Where are the electrons of Po⁷¹⁺?

Po⁷¹⁺ (aluminium-like polonium) has 13 electrons and a fixed nucleus, with H = Σᵢ(−½∇ᵢ² − 84/rᵢ) + W (continuum, nonrelativistic, atomic units), where W sums 1/rᵢⱼ over 78 pairs. Let n count the electrons within R of the nucleus. Bound ⟨n⟩ in an exact ground state, of energy E, for R = 0.025, 0.073 and 0.19 bohr.

Bounds are rounded outwards (lower ones down, upper ones up). The gap and percentages come from the printed numbers.

The Hartree–Fock determinant [Ne] 3s² 3p ²P° gives E ≤ −14336. So for any number t, a lower bound L on H + tn gives, in the ground state, t⟨n⟩ ≥ L − E ≥ L + 14336. Smearing the 13 electrons to Gaussians of width s lowers their repulsion, and their difference from a screening charge (charges q shaped like exp(−r²/a²)) has a positive Coulomb energy. Dropping that square gives Onsager's inequality W ≥ Σᵢu(rᵢ) − D, with u(r) = maxₛ[Σq erf(r/√(a² + s²))/r − 1/(√(2π)s)] and D = ΣΣqq′/√(π(a² + a′²)). That leaves independent electrons, whose lowest levels we add up. At t = 0, (q, a) = (1.8, 0.018), (6.7, 0.054), (4.4, 0.14) gives D ≤ 982.69 (the unrounded sum of self-energies near 71.8, 332, 55.2 and cross terms near 239, 63.3, 222). At a few radii, with one term for each Gaussian and the smeared electron's self-energy last, adding the terms as rounded:

r | best s | u(r) | screened charge 84 − ru
0.01 | 0.013 | 86 + 135 + 35 − 31 = 225 | 81.8
0.02 | 0.015 | 70 + 129 + 35 − 27 = 207 | 79.9
0.05 | 0.025 | 35.2 + 102.5 + 33.5 − 16.0 = 155.2 | 76.2
0.1 | 0.046 | 17.9 + 63.9 + 29.2 − 8.7 = 102.3 | 73.8
0.2 | 0.094 | 9.0 + 33.2 + 19.9 − 4.2 = 57.9 | 72.4
0.5 | 0.26 | 3.58 + 13.30 + 8.65 − 1.53 = 24.00 | 72.0

Lower bounds on the filled levels of −½∇² − 84/r + u are 1s² −3317.56, 2s² −749.36, 2p⁶ −735.77, 3s² −315.29, 3p −310.10, so E ≥ −13489.14 − 982.69 ≥ −14472. That gap, 136 or 0.95% of the upper bound's size, gets divided by t, so t can't be small, while a large t distorts the atom.

The term tn is a barrier of radius R for t > 0, which bounds the count from below, and a well for t < 0, which bounds it from above. The screening is refitted each time. The table has the best t of a round series, and, if that gives information, a smaller and a larger one.

R | t | L | count
0.025 | 500 | −13486 | ≥ 1.7
0.025 | 1000 | −12572 | ≥ 1.7
0.025 | 2000 | −10989 | ≥ 1.6
0.025 | −500 | −15532 | ≤ 2.4
0.025 | −1000 | −16682 | ≤ 2.4
0.025 | −2000 | −19342 | ≤ 2.6
0.073 | 100 | −13744 | ≥ 5.9
0.073 | 200 | −13066 | ≥ 6.3
0.073 | 500 | −11438 | ≥ 5.7
0.073 | −150 | −15641 | ≤ 8.7
0.073 | −300 | −16881 | ≤ 8.5
0.073 | −700 | −20678 | ≤ 9.1
0.19 | 100 | −13312 | ≥ 10.2
0.19 | 200 | −12222 | ≥ 10.5
0.19 | 500 | −9149 | ≥ 10.3
0.19 | −1000 | −27325 | ≤ 12.99
0.19 | −2000 | −40305 | ≤ 12.99
0.19 | −5000 | −79283 | ≤ 12.99

For the barrier of height 200 and radius 0.073, (q, a) = (1.9, 0.019), (6.2, 0.061), (4.8, 0.14) gives D ≤ 893.64 and, per electron, the lower bounds 1s² −3134.04, 2s² −661.50, 2p⁶ −616.57, 3s² −295.39, 3d −290.20, so H + tn ≥ −12171.48 − 893.64 ≥ −13066. Hence ⟨n⟩ ≥ (−13066 + 14336)/200 ≥ 6.3.

For the well of depth 300 and radius 0.073, (q, a) = (1.7, 0.017), (7.4, 0.05), (3.8, 0.13) gives D ≤ 1101.26 and, per electron, the lower bounds 1s² −3598.96, 2p⁶ −953.59, 2s² −920.24, 3s² −340.54, 3d −338.12, so H + tn ≥ −15779.14 − 1101.26 ≥ −16881. Hence ⟨n⟩ ≤ (−16881 + 14336)/(−300) ≤ 8.5.

Taking the best rows, and that the count lies between 0 and 13:

R | subshells with ⟨r⟩ < R | determinant's count | certified count | enclosed charge 84 − ⟨n⟩
0.025 | 1s | 2.0 | 1.7 to 2.4 | 81.6 to 82.3
0.073 | 1s 2p | 7.5 | 6.3 to 8.5 | 75.5 to 77.7
0.19 | 1s 2s 2p 3s 3p | 11.9 | 10.5 to 12.99 | 71.01 to 73.5

The intervals span 35%, 29% and 21% of the determinant's counts. On average at most 2.5 electrons lie beyond 0.19 bohr, and at least 0.01 do.